Order of two Bloch levels at Γ in a rhombohedral lattice with space group R3̄c

A particle in the infinite continuum has H = −∇² + V, with

V = 1.5 C₁
C₁ = cos(3x − 2y − z) − cos(3x − y + z) − cos(2x − 3y − z) + cos(2x + y + z) + cos(x − 3y + z) − cos(x + 2y − z)

The coordinates are the phases bᵢ·r of the conventional cell's reciprocal basis, so ∇² = ∂x² + ∂x∂y + ∂y² + 0.25∂z², with energies in units of ħ²b₁²/2m. Reciprocal vectors G = (h, j, l) have integer entries with j + l − h divisible by 3, and |G|² = h² + hj + j² + 0.25l².

At Bloch vector k = (0, 0, 0), sector A is odd under (x, y, z) → (−x, −x + y, −z + π) and (−y, −x, z + π). Sector B is even under (−x + y, y, z + π), and odd under (−x, −y, −z). Bound their lowest levels, E_A and E_B, and Δ = E_B − E_A.

Bounds and percentage ranges are rounded outwards (lower limits down, upper ones up). Percentages and bounds on Δ come from the printed numbers.

Term by term V ≥ −(1.5×6) = −9, and subdividing the cell proves V ≥ v = −6.59.

Sector A has symmetrized waves of kinetic energy 1.25, 2.25, 4.25, …, of which 13 are needed.

function | kinetic energy t | mean square
f₁ = cos(x + z) + cos(y − z) + cos(x − y − z) | 1.25 | 3/2
f₂ = cos 3z | 2.25 | 1/2
f₃ = [cos(2x − y) + cos(x − 2y) + cos(x + y)] cos 3z | 5.25 | 3/4
f₄ = cos(3x − 2y − z) + cos(3x − y + z) + cos(2x − 3y − z) + cos(2x + y + z) + cos(x − 3y + z) + cos(x + 2y − z) | 7.25 | 3
f₅ = cos(3x − 2y + 2z) − cos(3x − y − 2z) − cos(2x − 3y + 2z) + cos(2x + y − 2z) + cos(x − 3y − 2z) − cos(x + 2y + 2z) | 8 | 3
f₆ = cos(4x − 3y − 2z) − cos(4x − y + 2z) − cos(3x − 4y − 2z) + cos(3x + y + 2z) + cos(x − 4y + 2z) − cos(x + 3y − 2z) | 14 | 3
f₇ = [cos(4x − 2y) + cos(2x − 4y) + cos(2x + 2y)] cos 3z | 14.25 | 3/4
f₈ = cos(4x + z) + cos(4y − z) + cos(4x − 4y − z) | 16.25 | 3/2
f₉ = cos(5x − 4y − 3z) + cos(5x − y + 3z) + cos(4x − 5y − 3z) + cos(4x + y + 3z) + cos(x − 5y + 3z) + cos(x + 4y − 3z) | 23.25 | 3
f₁₀ = cos(5x − 4y + 3z) + cos(5x − y − 3z) + cos(4x − 5y + 3z) + cos(4x + y − 3z) + cos(x − 5y − 3z) + cos(x + 4y + 3z) | 23.25 | 3
f₁₁ = cos(5x − z) + cos(5y + z) + cos(5x − 5y + z) | 25.25 | 3/2
f₁₂ = cos(6x − 4y + z) + cos(6x − 2y − z) + cos(4x − 6y + z) + cos(4x + 2y − z) + cos(2x − 6y − z) + cos(2x + 4y + z) | 28.25 | 3
f₁₃ = [cos(6x − 3y) + cos(3x − 6y) + cos(3x + 3y)] cos 3z | 29.25 | 3/4

C₁f₁ = −(1/2) f₅ + (1/2) f₆
Vf₁ = −0.75 f₅ + 0.75 f₆
C₁f₅ = −f₁ + 3 f₂ − f₃ + f₄ − f₇ − f₈ + (1/2) f₉ + (1/2) f₁₀ − f₁₁ + (1/2) f₁₂ − f₁₃
Vf₅ = −1.5 f₁ + 4.5 f₂ − 1.5 f₃ + 1.5 f₄ − 1.5 f₇ − 1.5 f₈ + 0.75 f₉ + 0.75 f₁₀ − 1.5 f₁₁ + 0.75 f₁₂ − 1.5 f₁₃

So f₁ has energy θ = 1.25, and squared couplings (after normalization) w₅ = 0.75²×2 = 1.125 and w₆ = 0.75²×2 = 1.125. Orthogonal to f₁ and f₅, H ≥ t + v ≥ 2.25 − 6.59 = −4.34. So E = −4.64 is a lower bound if the Schur complement of H − E on f₁ and f₅ is nonnegative. Each other function lowers that by at most the product of its couplings over t + v − E, which leaves 3/2 × [[a, b], [b, c]], with
a = 5.89 − 1.125/12.05 ≥ 5.796
c = 25.28 − 6.75/0.3 − 1.125/3.3 − 4.5/5.3 − 1.125/12.3 − 2.25/14.3 − 2.25/21.3 − 2.25/23.3 − 1.125/26.3 − 1.125/27.3 ≥ 1.055
b = −1.5
As a > 0 and ac ≥ b², E_A ≥ −4.64. From above, f₁ + u f₅ has energy (1.25 − 3 u + 16 u²)/(1 + 2 u²), and u = 0.11 gives E_A ≤ 1.09.

Sector B starts at t = 1.25, 2, 2, …, of which 19 are needed.

function | t | mean square
g₁ = sin(x + z) + sin(x − y − z) | 1.25 | 1
g₂ = sin(x − 2y) − sin(x + y) | 3 | 1
g₃ = sin(2x − z) + sin(2x − 2y + z) | 4.25 | 1
g₄ = sin(2x + 2z) − sin(2x − 2y − 2z) | 5 | 1
g₅ = sin(2y − 2z) | 5 | 1/2
g₆ = sin(3x − 2y − z) + sin(3x − y + z) | 7.25 | 1
g₇ = sin(2x − 3y − z) + sin(2x + y + z) | 7.25 | 1
g₈ = sin(2x − 3y + 2z) − sin(2x + y − 2z) | 8 | 1
g₉ = sin(x − 3y − 2z) − sin(x + 2y + 2z) | 8 | 1
g₁₀ = sin 3x − sin(3x − 3y) | 9 | 1
g₁₁ = sin 3y | 9 | 1/2
g₁₂ = sin(2x − 4y) − sin(2x + 2y) | 12 | 1
g₁₃ = sin(4x − 3y + z) + sin(4x − y − z) | 13.25 | 1
g₁₄ = sin(x − 4y − z) + sin(x + 3y + z) | 13.25 | 1
g₁₅ = sin(4x − 3y − 2z) − sin(4x − y + 2z) | 14 | 1
g₁₆ = sin(3x − 4y − 2z) − sin(3x + y + 2z) | 14 | 1
g₁₇ = sin(4x + z) + sin(4x − 4y − z) | 16.25 | 1
g₁₈ = sin(3x − 5y − z) + sin(3x + 2y + z) | 19.25 | 1
g₁₉ = sin(2x − 5y + z) + sin(2x + 3y − z) | 19.25 | 1

C₁g₁ = (1/2) g₂ + (1/2) g₄ + g₅ + (1/2) g₈ + (1/2) g₉ + (1/2) g₁₀ + g₁₁ + (1/2) g₁₂ + (1/2) g₁₅ − (1/2) g₁₆
Vg₁ = 0.75 g₂ + 0.75 g₄ + 1.5 g₅ + 0.75 g₈ + 0.75 g₉ + 0.75 g₁₀ + 1.5 g₁₁ + 0.75 g₁₂ + 0.75 g₁₅ − 0.75 g₁₆
C₁g₂ = (1/2) g₁ − g₃ + (1/2) g₆ + (1/2) g₇ − (1/2) g₁₃ − (1/2) g₁₄ + (1/2) g₁₇ − (1/2) g₁₈ + (1/2) g₁₉
Vg₂ = 0.75 g₁ − 1.5 g₃ + 0.75 g₆ + 0.75 g₇ − 0.75 g₁₃ − 0.75 g₁₄ + 0.75 g₁₇ − 0.75 g₁₈ + 0.75 g₁₉

Here θ = 1.25, and w₂ = 0.75² = 0.5625, w₄ = 0.75² = 0.5625, w₅ = 1.5²/2 = 1.125, w₈ = 0.75² = 0.5625, w₉ = 0.75² = 0.5625, w₁₀ = 0.75² = 0.5625, w₁₁ = 1.5²/2 = 1.125, w₁₂ = 0.75² = 0.5625, w₁₅ = 0.75² = 0.5625 and w₁₆ = 0.75² = 0.5625. Keeping g₁ and g₂, with E = −4.6 below 2 − 6.59:
a = 5.85 − 1.6875/3.01 − 1.125/6.01 − 1.6875/7.01 − 0.5625/10.01 − 1.125/12.01 ≥ 4.711
c = 7.6 − 2.25/2.26 − 1.125/5.26 − 1.125/11.26 − 0.5625/14.26 − 1.125/17.26 ≥ 6.186
b = 0.75
As a > 0 and ac ≥ b², E_B ≥ −4.6. From above, g₁ + u g₂ has energy (1.25 + 1.5 u + 3 u²)/(1 + u²), and u = −0.37 gives E_B ≤ 0.98.

So far −5.69 ≤ Δ ≤ 5.62, which leaves the order open. Now let P project on a sector's n functions of least kinetic energy, listed above or not. Ritz's upper bound ignores the rest. Schur's lower bound keeps the couplings to them, but lowers V to −6.59 among them. Aronszajn's lowers W = V + 6.59 ≥ 0 to WP(PWP)⁻¹PW, and also bounds the second level, which Temple's inequality needs.

sector | n | Ritz (upper) | Schur | Aronszajn | Temple | (upper − best lower)/splitting | time
A | 1 | 1.25 | −4.35 | −4.35 | no bound | 618% | 3 ms
A | 3 | 1.25 | −1.35 | −1.35 | no bound | 287% | 3 ms
A | 7 | 0.97 | 0.53 | 0.62 | −7.65 | 39% | 3 ms
A | 16 | 0.840 | 0.791 | 0.797 | −0.040 | 4.7% | 4 ms
A | 36 | 0.8149 | 0.8086 | 0.8088 | 0.5996 | 0.67% | 7 ms
A | 82 | 0.810023 | 0.809955 | 0.809957 | 0.805424 | 0.0073% | 16 ms
A | 182 | 0.80996367 | 0.80996343 | 0.80996344 | 0.80993804 | 2.5×10⁻⁵% | 56 ms
B | 1 | 1.25 | −4.60 | −4.60 | no bound | 645% | 4 ms
B | 3 | 1.25 | −3.75 | −3.63 | no bound | 538% | 4 ms
B | 9 | 0.53 | −2.04 | −1.56 | no bound | 230% | 5 ms
B | 21 | 0.36 | −0.67 | −0.48 | no bound | 93% | 7 ms
B | 47 | −0.028 | −0.127 | −0.118 | −2.521 | 9.9% | 13 ms
B | 105 | −0.0892 | −0.0989 | −0.0984 | −0.4792 | 1.0% | 29 ms
B | 232 | −0.09664 | −0.09693 | −0.09692 | −0.11627 | 0.031% | 0.1 s

Hence −0.90688367 ≤ Δ ≤ −0.90660344, and B is lower. The table's percentages take the splitting as 0.906743555. Among all the levels at this k (uncertified), E_A is band 11 and E_B is shared by bands 5 and 6.

First-order perturbation theory gives Δ = 0, missing the splitting. Second order gives 1.25 − 1.125/6.75 − 1.125/12.75 ≈ 0.9951 for A, which is provably too high, by about 20% of |Δ|. For B it gives 1.25 − 0.5625/1.75 − 1.6875/3.75 − 1.125/6.75 − 1.6875/7.75 − 0.5625/10.75 − 1.125/12.75 ≈ −0.0464, which is provably too high, by 5.5% to 5.6% of |Δ|.

Against E_A ≈ 0.810, at n = 7 the Ritz value, 0.964, is 0.154 too high and the Schur bound, 0.536, is 0.274 too low. The omitted part of the state has mean kinetic energy 13 and mean potential −1.3 (uncertified), where the bound assumes −6.59. Giving every omitted function the least of their kinetic energies, 10.25, makes the Schur bound 0.277, which multiplies its error by 1.9. Using the floor −9 instead makes the Schur bound −0.141, which multiplies its error by 3.5.